A strict-correlation bound on the ground state of six electrons hopping on 7 sites of a simple cubic lattice

A finite lattice model has six spin-½ electrons, at most two per site. The sites are A (1,0,0), B (2,0,0), C (1,1,0), D (0,2,0), E (1,2,0), F (1,0,1), G (1,1,1). The softened Coulomb pair energy 120/(r + 2) is rounded to w = 40, 35, 32, 30, 28, 27, 25 at squared distances r² = 1, 2, 3, 4, 5, 6, 8. A pair on one site has w = 60. An attraction −w to F (−60 on the site itself) gives the rounded site energies v = A −40, B −35, C −35, D −27, E −28, F −60, G −40. With n_i counting the particles on site i, the Hamiltonian is Ĥ = T + Σ v_i n_i + W, where W is the total repulsion and T hops with amplitude −t = −15 along the bonds AB, AC, AF, CE, CG, DE, FG. E₀ is its lowest eigenvalue.

Bounds are rounded outwards (lower ones down, upper ones up). Gaps come from the printed numbers.

The pair energies are
   A  B  C  D  E  F  G
A 60 40 40 28 30 40 35
B    60 35 25 28 35 32
C       60 35 40 35 40
D          60 40 27 32
E             60 28 35
F                60 40
G                   60

Upper bounds. Without hopping, the best configuration (list of occupied sites) is ABDEFF, with repulsion 511 and site energy −250, so E₀ ≤ 261. A trial vector from diagonalizing 1225 states of least |S_z| gives E₀ ≤ 174.76, with ⟨n⟩ = A 0.85, B 1.13, C 0.30, D 0.97, E 0.86, F 1.28, G 0.61. Gaps are relative to the 86.24 that hopping gains.

Lower bounds. For any potential u, Ĥ = (T + Σ (v_i + u_i) n_i) + (W − Σ u_i n_i). The first part describes free fermions, and is at least the sum of its lowest filled levels, which are rounded down here. The second is classical, and is at least its minimum over the 357 configurations.
1. Take u = 0. The filled levels sum to −2·78.60 − 2·53.83 − 2·48.82 = −362.50. The classical minimum is 495, at ABDEFG. So E₀ ≥ 132.50 (gap 49%).
2. Take u = −v, which leaves bare hopping. The filled levels sum to −2·34.15 − 2·17.79 − 2·9.63 = −123.14. The classical minimum is 511 − 250 = 261, at ABDEFF. So E₀ ≥ 137.86 (gap 43%).
3. Take the mean field of the trial occupations, Σ_{j≠i} w_ij ⟨n_j⟩ + 30⟨n_i⟩, rounded and shifted: u = (28, 11, 40, 0, 11, 17, 29). The filled levels sum to −2·56.62 − 2·39.86 − 2·31.87 = −256.70. The classical minimum is 519 − 125 = 394, at ABCDFG. So E₀ ≥ 137.30 (gap 43%).
4. Maximize over u, which is Kohn–Sham theory with the strictly correlated functional, and round: u = (25, 19, 32, 0, 8, 32, 21). The filled levels sum to −2·51.33 − 2·40.40 − 2·27.19 = −237.84. The classical minimum is 506 − 116 = 390, at ABCDEF (tied with ABCDFG, ABDEFG and BCDEFF). So E₀ ≥ 152.16 (gap 26%).

Before u is rounded, mixtures of the free ground states and of the classical minima share one density, A 0.97, B 1.00, C 0.29, D 1.00, E 0.86, F 1.03, G 0.84 (uncertified; rounding makes them total 5.99). The determinant of the filled levels is itself a trial state, with energy at most 181.8. The gap of 22.60 has two sources: the trial vector lies 4.95 above step 4's sum of levels and 17.65 above its classical minimum. Eight of the vector's likeliest configurations are
configuration | repulsion W | Σu | W − Σu above its minimum | probability
ABDEFG | 495 | 105 | 0 | 0.141
ABDEFF | 511 | 116 | 5 | 0.103
BBDEFG | 502 | 99 | 13 | 0.050
BBDEFF | 516 | 110 | 16 | 0.043
ABDDFG | 506 | 97 | 19 | 0.040
ABEEFG | 524 | 113 | 21 | 0.034
ABCDFG | 519 | 129 | 0 | 0.028
ABDDFF | 524 | 108 | 26 | 0.028

Changing the hopping, with u optimized anew and each gap relative to that hopping's gain:
t | E₀ ≥, with u = 0 | E₀ ≥, best u | E₀ ≤ | gap
1 | 213.8 | 256.08 | 259.85 | 328%
2 | 211.0 | 249.89 | 256.89 | 170%
8 | 180.3 | 206.22 | 223.95 | 48%
15 | 132.5 | 152.16 | 174.76 | 26%
20 | 95.0 | 112.95 | 137.21 | 20%
80 | −388.7 | −370.51 | −344.35 | 4.3%